From D towards DQG, one inequality at a time: sextet FeN, (11e, 8o)

The bond length is set to 1.59 Å. H is the Coulomb Hamiltonian of 11 electrons in the 8 natural orbitals of a ⁶A₁ CASSCF/cc-pVTZ solution, with 11 inner orbitals (7 a₁, 2 b₁, 2 b₂) kept full. This finite model is defined by its integrals in double precision, and its lower bounds say nothing about the continuum.

Orbitals (C2v labels; main atomic weights):
1 (a₁): σ; N 2p 56%, Fe 3d 33%
2 (b₁), 3 (b₂): π; Fe 3d 51%, N 2p 47%
4 (b₁), 5 (b₂): π*; Fe 3d 48%, N 2p 45%
6 (a₁): σ*; Fe 3d 54%, Fe 4s 25%
7 (a₁), 8 (a₂): Fe 3dδ

The determinant Φ with occupations |22211111⟩ and unpaired spins up lies at −1316.6597 hartree. E is H's lowest sextet eigenvalue, in millihartree (mEh) from there, and −E will be called the correlation energy. Starting from the D lower bound, how much does each short violated inequality of type Q or G buy?

Energy bounds are rounded outwards (lower ones down, upper ones up). The gaps and percentages that follow come from the printed numbers.

⟨H⟩ is linear in the one- and two-electron density matrices (the moments), so its minimum under conditions that every state obeys is a lower bound, here certified in interval arithmetic. The minimizing moments are called the optimum. With annihilators a, occupations n = a†a and their total N, ⟨B†B⟩ ≥ 0 for any linear combination B of monomials aa (D), a†a† (Q) or a†a (G). With S_z = S = 5/2, the sum rules are ⟨X(N↑ − 8)⟩ = ⟨X(N↓ − 3)⟩ = ⟨XS₊⟩ = 0 for X = 1 or a†a.

Full CI (17 ⁶A₁ functions) gives a state Ψ with the leading weights |22211111⟩ 0.867, |21122111⟩ 0.066, |11221211⟩ 0.028, |12112211⟩ 0.028, |11122211⟩ 0.0069, |12211211⟩ 0.0011 and occupations 1.934, 1.897, 1.897, 1.102, 1.102, 1.063, 1.002, 1.002. Ψ proves E ≤ −87.35 and is numerically exact, so a lower bound's gap to that is its own slack. D gives E ≥ −8573.3, a gap of 9715% of the correlation energy, and DQG gives E ≥ −94.20 (7.8%, in 0.4 s). Each step below finds a few monomials that expose a violation in the last optimum, imposes the condition on all their combinations (a small block of its matrix), and minimizes again. Progress is given as a share of the way from D to DQG. Moments are uncertified, and those of the D optimum include the occupations 0.006, 1.651, 1.651, 1.104, 1.104, 0.012, 2.736, 2.736.

Step 1. The optimum violates Q on orbitals 7, 8 [Fe 3dδ]. For B = a†₇↑a†₈↑, B†B = (1−n₇↑)(1−n₈↑) = 1 − n₇↑ − n₈↑ + n₇↑n₈↑ has the rounded mean 0.000 in Ψ, but −2.987 in that optimum. Then E ≥ −8399.5, up by 173.8, and 2.0% of the way.

Step 2. The optimum violates G on orbitals 2, 3 [π]. For B = a†₂↑a₃↑, B†B = (1−n₂↑)n₃↑ = n₃↑ − n₂↑n₃↑ has the rounded mean 0.000 in Ψ, but −9.182 in that optimum. Then E ≥ −8376.5, up by 23.0, and 2.3% of the way.

Step 3. The optimum violates G on orbitals 3 [π] and 5 [π*]. For B = a†₃↑a₅↑, B†B = (1−n₃↑)n₅↑ = n₅↑ − n₃↑n₅↑ has the rounded mean 0.000 in Ψ, but −7.570 in that optimum. Then E ≥ −8376.3, up by 0.2, and 2.3% of the way.

Step 4. The optimum violates G on orbitals 2, 3 [π] and 4, 5 [π*]. Take B₁ = a†₅↑a₄↑ and B₂ = a†₃↑a₂↑.
rounded mean of | Ψ | after step 3
B₁†B₁ = n₄↑(1−n₅↑) = n₄↑ − n₄↑n₅↑ | 0.000 | 0.077
B₂†B₂ = n₂↑(1−n₃↑) = n₂↑ − n₂↑n₃↑ | 0.000 | −0.228
B₁†B₂ = a†₄↑a₅↑a†₃↑a₂↑ = a†₃↑a†₄↑a₅↑a₂↑ | 0.000 | 7.203
The last column's −0.228 for B₂ is already impossible, and the cross term makes it worse. For B = B₁ − B₂, ⟨B†B⟩ = 0.077 − 0.228 − 2×7.203 = −14.557, against 0.000 in Ψ. Then E ≥ −8354.0, up by 22.3, and 2.6% of the way.

Step 5. The optimum violates G on orbitals 2 [π] and 4 [π*]. For B = a†₂↑a₄↑, B†B = (1−n₂↑)n₄↑ = n₄↑ − n₂↑n₄↑ has the rounded mean 0.000 in Ψ, but −12.233 in that optimum. Then E ≥ −7966.1, up by 387.9, and 7.2% of the way.

Step 6. The optimum violates G on orbitals 1 [σ] and 2 [π]. For B = a†₂↑a₁↑, B†B = n₁↑(1−n₂↑) = n₁↑ − n₁↑n₂↑ has the rounded mean 0.000 in Ψ, but −4.189 in that optimum. Then E ≥ −7921.4, up by 44.7, and 7.7% of the way.

Step 7. The optimum violates G on orbitals 1 [σ] and 3 [π]. For B = a†₁↑a₃↑, B†B = (1−n₁↑)n₃↑ = n₃↑ − n₁↑n₃↑ has the rounded mean 0.000 in Ψ, but −3.009 in that optimum. Then E ≥ −7887.9, up by 33.5, and 8.1% of the way.

Step 8. The optimum violates G on orbitals 1 [σ] and 4 [π*]. For B = a†₄↑a₁↑, B†B = n₁↑(1−n₄↑) = n₁↑ − n₁↑n₄↑ has the rounded mean 0.000 in Ψ, but −5.222 in that optimum. Then E ≥ −7839.4, up by 48.5, and 8.7% of the way.

Step 9. The optimum violates G on orbitals 1 [σ] and 5 [π*]. For B = a†₁↑a₅↑, B†B = (1−n₁↑)n₅↑ = n₅↑ − n₁↑n₅↑ has the rounded mean 0.000 in Ψ, but −5.230 in that optimum. Then E ≥ −7640.0, up by 199.4, and 11% of the way.

Step 10. The optimum violates G on orbitals 2 [π] and 8 [Fe 3dδ]. For B = a†₂↑a₈↑, B†B = (1−n₂↑)n₈↑ = n₈↑ − n₂↑n₈↑ has the rounded mean 0.000 in Ψ, but −3.123 in that optimum. Then E ≥ −7638.7, up by 1.3, and 11% of the way.

Some later steps, taken in the same way:
step | type | the block's lowest eigenvalue | E ≥ | of the way | gap over −E
15 | G | −2.7 | −7459.5 | 13% | 8440%
20 | G | −1.6 | −7296.4 | 15% | 8253%
30 | G | −1.2 | −7102.2 | 17% | 8031%
40 | G | −1.3 | −6742.9 | 22% | 7619%

At step 10, withdrawing the block of step 1, 2, 3, 4, 5, 6, 7, 8, 9 or 10 would cost 934.6, 18.0, 697.2, 737.6, 715.3, 260.5, 209.2, 245.4, 194.7 or 1.3 mEh. After step 40, the whole matrices still have an eigenvalue of −1.7 in Q and −7.4 in G.